Frustrating spins 1/2 on an 8-site fragment of the triangular lattice

All 8 sites have spin s = 1/2. H = Σ J Sᵢ·Sⱼ over 11 bonds:
J = 1 on 1–2, 1–3, 5–8, 6–7, 6–8
J = −1 on 2–3, 2–4, 3–4, 4–5
J = x on 4–6, 5–6
As x rises from 0, bound the first point x* at which the ground state's total spin changes.

Bounds are rounded outwards (lower ones down, upper ones up), and the intercepts and slopes of the states' lines are rounded up.

Write H = A + xB. For x ≤ 0, Lieb–Mattis applies to the sublattices {1,7,8} and {2…6}, of spins 3×1/2 = 3/2 and 5×1/2 = 5/2, so S = 1. Let E be the lowest energy with S = 1, and F that of the other 4 sectors. Certified diagonalization (<0.1 s) gives, at x = 0:
S | multiplets | energy ≥ | slope ⟨B⟩ ≤
0 | 14 | −2.462 | 0.376
1 | 28 | −3.391 | 0.269
2 | 20 | −2.844 | 0.182
3 | 7 | −1.435 | 0.182
4 | 1 | 0.249 | 0.501

Split B into solvable pieces, with S(…) summing spins:
  S₆·S(4,5) ≥ −(1/2)×(1 + 1) = −1
So B ≥ −1. By Weyl, F ≥ −2.844 − x while E's state at x = 0 gives E ≤ −3.39 + 0.269x, so x* ≥ 0.546/1.269 ≥ 0.430.

E and F are concave, so they lie above their chords and below their states' lines ⟨A⟩ + x⟨B⟩. The spin holds while one of E's lines is under F's chords, and has changed once one of F's lines is under E's chords.
x = 2: E ≥ −4.205 with line −2.434 − 0.884x, and F ≥ −3.971 (S = 2) with line −2.141 − 0.914x.
  −3.39 + 0.269x minus F's chord is −0.546 at 0 and 1.119 at 2, so x* ≥ 2×0.546/1.665 ≥ 0.65.
x = 1: E ≥ −3.455 with line −2.953 − 0.501x, and F ≥ −3.129 (S = 2) with line −2.422 − 0.706x.
  [0, 1] is safe: at worst, where two of E's lines meet at 0.437/0.77, −3.237 < −3.006.
  [1, 2] is safe: at worst, where two of E's lines meet at 0.519/0.383, −3.631 < −3.428.

So S = 1 for every x up to 2, and x* is larger, if it exists. Classical spins start to cant near 0.219. Further diagonalization finds a ground state with S = 1 at x = 3, 5 and 10.